28 strictly correlated electrons in a harmonic dot

In the continuous plane, 28 electrons have the angle-averaged density ρ of oscillator orbitals of unit length. By radial nodes and angular momentum, the occupations are 1 in (0, 0), 2 in (0, 1), 1 in (1, 0), 2 in (0, 2), 2 in (1, 1), 2 in (0, 3), 1 in (2, 0), 2 in (1, 2), 2 in (0, 4), 2 in (2, 1), 2 in (1, 3), 2 in (0, 5), 1 in (3, 0), 2 in (2, 2), 2 in (1, 4) and 2 in (0, 6). Pairs at distance d repel with w = 1/d − 1/√(d² + 16). V is the least mean repulsion of any plan, a joint distribution of the 28 positions with density ρ.

Bounds on V are rounded outwards (lower ones down, upper ones up), and percentages come from the printed numbers unless stated otherwise.

A first bound uses only ∫r²ρ = 1·1 + 2·2 + 1·3 + 2·3 + 2·4 + 2·4 + 1·5 + 2·5 + 2·5 + 2·6 + 2·6 + 2·6 + 1·7 + 2·7 + 2·7 + 2·7 = 140. As Σ_{i<j} d² = 28Σ|r_i|² − |Σr_i|², the mean d² of the 378 pairs is at most (2/27)·140 ≈ 10.37, and since w is falling and convex in d², V is at least 378 times w at that d²: V ≥ 43.7.

Upper bounds. The mean number N(r) within r is 1, 2, … at r = 0.519, 0.740, 0.907, 1.05, 1.18, 1.30, 1.42, 1.52, 1.62, 1.72, 1.81, 1.91, 2.00, 2.09, 2.18, 2.27, 2.36, 2.46, 2.55, 2.64, 2.73, 2.82, 2.92, 3.03, 3.15, 3.30, 3.51. Cut ρ into 2800 thin annuli of equal weight, deal them into 100 equally likely configurations, optimize each one's angles and rotate it at random. Placing electrons at N(r) = t, 1 + t, 2 + t, … for 0 < t < 1 gives V ≤ 86.544, the zigzag t, 2 − t, 2 + t, 4 − t, 4 + t, … gives 86.509, and annealing the deal gives 86.359 (32 s).

Lower bounds. Suppose w ≥ g = u(r) + u(r′) + Σ_{l≤L} K_l(r, r′) cos lθ at all radii and mutual angles θ, where each kernel K_l is positive semidefinite. Summed over all pairs and self-pairs, its term is a sum of squared multipole moments, which average at least those of ρ (zero for l > 0). So V ≥ 27∫ρu + ½∬ρρK₀ − ½Σ∫ρK_l(r, r). A semidefinite program finds g in 22 radial splines, and interval arithmetic checks it everywhere, lowering it slightly where needed. Gaps to the best plan are relative to its repulsion:
L | unknowns | V ≥ | gap | time | g at r = r′ = 2.1
0 | 253 | 35.676 | 59% | 5 s | 0.0657
1 | 506 | 59.032 | 32% | 8 s | 0.1359 + 0.1249 cos θ
2 | 759 | 71.512 | 17% | 10 s | 0.1909 + 0.2083 cos θ + 0.0830 cos 2θ
3 | 1012 | 78.211 | 9.4% | 12 s | 0.2308 + 0.2674 cos θ + 0.1319 cos 2θ + 0.0518 cos 3θ
4 | 1265 | 81.884 | 5.2% | 14 s | 0.2614 + 0.3170 cos θ + 0.1740 cos 2θ + 0.0870 cos 3θ + 0.0343 cos 4θ
6 | 1771 | 85.074 | 1.5% | 26 s | 0.3029 + 0.3857 cos θ + 0.2331 cos 2θ + 0.1370 cos 3θ + 0.0765 cos 4θ + 0.0385 cos 5θ + 0.0143 cos 6θ
8 | 2277 | 86.001 | 0.41% | 39 s | 0.3253 + 0.4241 cos θ + 0.2659 cos 2θ + 0.1658 cos 3θ + 0.1010 cos 4θ + 0.0588 cos 5θ + 0.0319 cos 6θ + 0.0149 cos 7θ + 0.0053 cos 8θ
12 | 3289 | 86.227 | 0.15% | 79 s | 0.3377 + 0.4460 cos θ + 0.2858 cos 2θ + 0.1835 cos 3θ + 0.1167 cos 4θ + 0.0724 cos 5θ + 0.0430 cos 6θ + 0.0241 cos 7θ + 0.0123 cos 8θ + 0.0055 cos 9θ + 0.0020 cos 10θ + 0.0005 cos 11θ
Terms of g under 0.00005 in size are left out.

So 86.227 ≤ V ≤ 86.359. What follows is uncertified. In the best plan, multipole fluctuations account for 3% of the unrounded gap (l = 1), 3% (l = 2), 3% (l = 3), 2% (l = 4) and 2% (l = 7). The rest is any other l, w − g on the plan's pairs, and discretization.

The bound's derivative approximates the Kantorovich potential v = δV/δρ; a trap −v would balance the repulsion. The last three columns are averages over the best plan, for an electron at r and for the count within r:
r | N(r) | ρ | v − v(3.9) | outward force | distance to nearest neighbour | count's variance
0.23 | 0.21 | 1.2 | 7.38 | 0.36 | 0.97 | 0.2
0.4 | 0.60 | 1.2 | 7.30 | 0.62 | 0.96 | 0.2
0.99 | 3.57 | 1.1 | 6.69 | 1.5 | 0.97 | 0.3
1.4 | 6.86 | 1.0 | 5.99 | 1.9 | 1.0 | 0.3
1.7 | 9.78 | 0.98 | 5.35 | 2.3 | 1.0 | 1.2
2 | 13.04 | 0.88 | 4.62 | 2.6 | 1.0 | 1.2
2.2 | 15.23 | 0.79 | 4.08 | 2.7 | 1.1 | 0.6
2.5 | 18.49 | 0.70 | 3.23 | 2.9 | 1.1 | 0.4
2.8 | 21.75 | 0.60 | 2.38 | 2.8 | 1.2 | 0.9
3.1 | 24.62 | 0.42 | 1.58 | 2.5 | 1.3 | 0.5
3.6 | 27.29 | 0.12 | 0.502 | 1.8 | 1.5 | 0.4
3.9 | 27.80 | 0.038 | 0 | 1.5 | 1.7 | 0.2

How closely the rounded series for g follow w at r = r′ = 2.1:
θ | w | L = 1 | L = 2 | L = 4 | L = 12
15° | 1.5764 | 0.2565 | 0.4640 | 0.7970 | 1.2044
30° | 0.6787 | 0.2441 | 0.4128 | 0.6058 | 0.6772
45° | 0.3902 | 0.2242 | 0.3382 | 0.3897 | 0.3883
60° | 0.2548 | 0.1984 | 0.2536 | 0.2288 | 0.2548
75° | 0.1805 | 0.1682 | 0.1729 | 0.1484 | 0.1802
90° | 0.1360 | 0.1359 | 0.1079 | 0.1217 | 0.1359
105° | 0.1080 | 0.1036 | 0.0651 | 0.1073 | 0.1080
120° | 0.0900 | 0.0735 | 0.0453 | 0.0858 | 0.0898
150° | 0.0710 | 0.0277 | 0.0520 | 0.0567 | 0.0710
180° | 0.0657 | 0.0110 | 0.0656 | 0.0657 | 0.0655

Each program's dual is a relaxed pair distribution. In any plan 28 + 2⟨Σ_{i<j} cos lθ⟩ is a mean square, but these distributions need to keep it nonnegative only for l ≤ L:
l | L = 1 | L = 2 | L = 4 | L = 12 | plan
1 | 0.1 | 0.2 | 0.1 | 0.3 | 0.4
2 | −719 | 0.3 | 0.5 | 1.0 | 0.8
3 | 107 | −706 | 2.9 | 0.7 | 1.3
4 | 757 | 124 | 1.2 | 1.7 | 1.5
5 | −100 | 84 | −633 | 9 | 10
6 | −671 | 717 | 154 | 5 | 5